Ground-state phase diagram of the Ising model on the stacked kagome lattice

The infinite stacked kagome lattice consists of the integer points (x, y, z) with x and y not both even, with metric R² = x² + xy + y² + z². Each site has a spin σ = ±1, and H = Σ J σᵢσⱼ + Σ Y σᵢσⱼσₖσₗ, counting each pair once, with couplings labelled by symmetry class. Y acts on every image of the square (1,0,0), (0,1,0), (1,0,1), (0,1,1) (2 per site).

class | R² | example | pairs per site
1 | 1 | (1,0,0) to (0,1,0), Δz = 0 | 2
1′ | 1 | (1,0,0) to (1,0,1), Δz = ±1 | 1

Bound the ground-state energy per site, E₀, for all real J₁, J₁′ and Y.

With spatial averages C = ⟨σᵢσⱼ⟩ and U = ⟨σᵢσⱼσₖσₗ⟩, the energy per site is E = 2J₁C₁ + J₁′C₁′ + 2YU. An inequality that holds in every state of a small cluster can be averaged over all the cluster's symmetry images. That makes it a linear constraint on these moments in any configuration, periodic or not. Below, a, b, c, … are the values on a cluster's sites, in order, and brackets give the classes of their pairs.

On the equilateral triangle a (1,0,0), b (0,1,0), c (1,1,0) [all pairs in class 1], ⟨(a+b+c)²⟩ = 3 + 6C₁ ≥ 1, as the sum is odd, so L₁ = 1 + 3C₁ ≥ 0.
On the square a (1,0,0), b (0,1,0), c (1,0,1), d (0,1,1), add these lines, whose means follow the arrows:
  −(ab + cd) → −2C₁
  abcd → U
Over 2⁴ states the least sum is −1, so L₂ = 1 − 2C₁ + U ≥ 0.
On the sites of L₂, add:
  −(ac + bd) → −2C₁′
  abcd → U
Over 2⁴ states the least sum is −1, so L₃ = 1 − 2C₁′ + U ≥ 0.
On the sites of L₂, add:
  ac + bd → 2C₁′
  abcd → U
Over 2⁴ states the least sum is −1, so L₄ = 1 + 2C₁′ + U ≥ 0.
On a (1,0,0), b (0,1,0), c (1,1,0), d (1,0,1), e (0,1,1), f (1,1,1), add:
  abde + acdf + bcef → 3U
Over 2⁶ states the least sum is −1, so L₅ = 1 + 3U ≥ 0.

These, with the obvious 1 − U ≥ 0, enclose a polytope with 8 vertices. As E is linear, its least value at a vertex bounds E₀ from below.

vertex | k with Lₖ = 0 | C₁ | C₁′ | U | E
I | 2, 3 | 1 | 1 | 1 | 2J₁ + J₁′ + 2Y
II | 1, 3 | −1/3 | 1 | 1 | (3J₁′ + 6Y − 2J₁)/3
III | 2, 4 | 1 | −1 | 1 | 2J₁ − J₁′ + 2Y
IV | 2, 3, 5 | 1/3 | 1/3 | −1/3 | (2J₁ + J₁′ − 2Y)/3
V | 2, 4, 5 | 1/3 | −1/3 | −1/3 | (2J₁ − J₁′ − 2Y)/3
VI | 1, 3, 5 | −1/3 | 1/3 | −1/3 | (J₁′ − 2J₁ − 2Y)/3
VII | 1, 4, 5 | −1/3 | −1/3 | −1/3 | (−2J₁ − J₁′ − 2Y)/3
VIII | 1, 4 | −1/3 | −1 | 1 | (6Y − 2J₁ − 3J₁′)/3

Periodic structures realize these:
I: σ = +1 everywhere.
II: σ = −1 only where y ≡ 0 mod 2 (3-site cell).
III: σ = −1 only where z ≡ 0 mod 2 (6-site cell).
IV: σ = −1 only at (1,0,0), with periods (2,0,0), (0,2,0), (0,0,2) (6-site cell).
V: σ = +1 only at (1,0,0), (0,1,0), with periods (2,0,0), (0,2,0), (0,0,2) (6-site cell).
VI: σ = −1 only at (1,0,0), (1,1,0), (1,0,1), with periods (2,0,0), (0,2,0), (0,0,2) (6-site cell).
VII: σ = +1 only at (0,1,0), (1,0,1), with periods (2,0,0), (0,2,0), (0,0,2) (6-site cell).
VIII: σ = −1 only where y + z ≡ 0 mod 2 (6-site cell).

As all 8 are realized, the bound is always exact. A realized vertex is a ground state wherever no adjacent vertex (in brackets) is lower, for example:
II: J₁ ≥ 0 (I), J₁′ + 4Y ≤ 0 (VI), J₁′ ≤ 0 (VIII).
III: J₁′ ≥ 0 (I), J₁′ ≥ 2J₁ + 4Y (V), J₁ ≤ 0 (VIII).
IV: 2J₁ + J₁′ + 4Y ≥ 0 (I), J₁′ ≤ 0 (V), J₁ ≤ 0 (VI).
V: 2J₁ + 4Y ≥ J₁′ (III), J₁′ ≥ 0 (IV), J₁ ≤ 0 (VII).
VI: J₁′ + 4Y ≥ 0 (II), J₁ ≥ 0 (IV), J₁′ ≤ 0 (VII).
VII: J₁ ≥ 0 (V), J₁′ ≥ 0 (VI), 4Y ≥ J₁′ (VIII).
VIII: J₁′ ≥ 0 (II), J₁ ≥ 0 (III), J₁′ ≥ 4Y (VII).

The last table starts from the box in which each moment has its own range, and admits the Lₖ by cluster size. It counts the region's vertices and those that a structure realizes. The searches whose results were kept took 0.8 s.

inequalities | vertices | realized | relative volume
none | 8 | 2 | 4.26
up to 3 sites | 8 | 4 | 2.84
up to 4 sites | 6 | 4 | 1.07
up to 6 sites | 8 | 8 | 1.00